Delsarte–Yudin bounds for 40 particles on the sphere S² with the double-Gaussian potential exp(−0.6r²) − 0.25 exp(−0.15r²)

N = 40 classical particles lie on the unit sphere in ℝ³, and r is the chord between two. The energy E sums exp(−0.6r²) − 0.25 exp(−0.15r²) over all 780 pairs, and E₀ is its minimum. Particles may coincide.

Bounds, including those on the energy's second difference in N, are rounded outwards (lower ones down, upper ones up). Gaps and the slack on the trial come from the printed bounds.

Write exp(−0.6r²) − 0.25 exp(−0.15r²) as f(t), with t = x·y = 1 − r²/2. The zonal polynomials of S² are P₁ = t, P₂ = (3t² − 1)/2, P₃ = (5t³ − 3t)/2, P₄ = (35t⁴ − 30t² + 3)/8, P₅ = (63t⁵ − 70t³ + 15t)/8, … By the addition theorem, each structure factor S_k = 1 + (1/20) Σ_pairs P_k(t) is a sum of squares. For h = Σ c_k P_k,
E = 800 c₀ − 20 h(1) + Σ_pairs (f − h) + 20 Σ_(k≥1) c_k S_k,
so E₀ ≥ 800 c₀ − 20 h(1) if h ≤ f and c₁, c₂, … ≥ 0. Numerically f = 0.191 + 0.360 P₁ + 0.154 P₂ + 0.0372 P₃ + 0.00633 P₄ + 0.000838 P₅ + (9.07×10⁻⁵) P₆ + (8.33×10⁻⁶) P₇ + (7×10⁻⁷) P₈ + … No coefficient with 1 ≤ k ≤ 20 is below −10⁻⁵.

Linear programs find h, and interval arithmetic proves h ≤ f. The dual optimum (uncertified) gives a particle w partners at each contact point t, and its first negative S_k shows the least degree worth trying next.
degree | t (w) with w ≥ 0.01 | f(t) | lower bound | next S_k ≤ −0.002 (k ≤ 30) | seconds
1 | −0.026 (39) | 0.108 | 84.4 | S₂ = −18 | 0.07
2 | −1 (9.7), 0.298 (29.3) | −0.046, 0.228 | 124.5 | S₃ = −20 | 0.04
3 | −0.59 (19.4), 0.534 (19.6) | −0.007, 0.354 | 136.08 | S₄ = −13 | 0.04
4 | −1 (4.3), −0.312 (19.9), 0.641 (14.8) | −0.046, 0.038, 0.426 | 137.483 | S₅ = −14 | 0.04
5 | −0.782 (10.7), −0.034 (17.2), 0.72 (11.1) | −0.029, 0.106, 0.485 | 137.6803 | S₆ = −10 | 0.03
7 | −0.868 (6.6), −0.372 (12.4), 0.279 (12.6), 0.794 (7.4) | −0.036, 0.027, 0.22, 0.546 | 137.69780 | S₈ = −7.3 | 0.03
9 | −0.915 (4.3), −0.581 (8.7), −0.085 (10.6), 0.428 (9.5), 0.82 (5.9) | −0.04, −0.006, 0.091, 0.293, 0.569 | 137.697894 | S₁₀ = −2.8 | 0.03

The best of 120 descents has, numerically, the point group C1, 40 inequivalent sites and the Delaunay coordinations 5 (×12), 6 (×28), with t from −1 to 0.861. Its S_k start 0, 0, 0, 2×10⁻¹⁰, 2×10⁻⁹, 3×10⁻⁷, 7.6×10⁻⁵, 0.0025. Its verified energy gives 137.697894 ≤ E₀ ≤ 137.697895. Random positions average 148.88, so the correlation energy (the amount that the upper bound saves) is 11.18. Relative to the correlation energy, the gap is 477% at degree 1, 118% at 2, 14% at 3, 1.9% at 4, 0.16% at 5, 0.00085% at 7 and under 0.0001% at 9.

A short certificate is exactly
h = 0.1908717 + 0.360165 P₁ + 0.154459 P₂ + 0.03723 P₃ + 0.006333 P₄ + 0.000837 P₅ + 0.00009 P₆ + 0.000008 P₇,
with h ≤ f proved on 8 subintervals. It has h(1) = 0.7499937 against f(1) = 0.75, so E₀ ≥ 137.697486. Its slack on the trial is 0.000409. From unrounded values, the S_k supply under 0.1% of that. The table shares out the rest, assigning the trial's pairs to the nearest local minimum of f − h.
t | P₁, P₂, P₃, P₄, P₅, P₆, P₇ | f | h | pairs | share of slack
−0.867 | −0.867, 0.628, −0.329, 0.028, 0.219, −0.372, 0.411 | −0.0363721 | −0.0363721 | 134 | 9.9%
−0.425 | −0.425, −0.229, 0.446, −0.16, −0.234, 0.316, −0.048 | 0.0178314 | 0.0178310 | 280 | 36.6%
0.361 | 0.361, −0.305, −0.424, −0.039, 0.314, 0.24, −0.108 | 0.2581085 | 0.2581080 | 224 | 27.5%
0.731 | 0.731, 0.302, −0.12, −0.38, −0.404, −0.224, 0.041 | 0.4935011 | 0.4935005 | 142 | 26.0%

The same h gives E₀ ≥ 0.09543585N² − 0.37499685N for every N.
N | lower | upper
38 | 123.559487 | 123.559851
39 | 130.533050 | 130.533439
40 | 137.697486 | 137.697895
41 | 145.052793 | 145.053227
42 | 152.598971 | 152.599429
With the best bounds for 40, this puts E₀(41) − 2E₀(40) + E₀(39) between 0.19005 and 0.19088.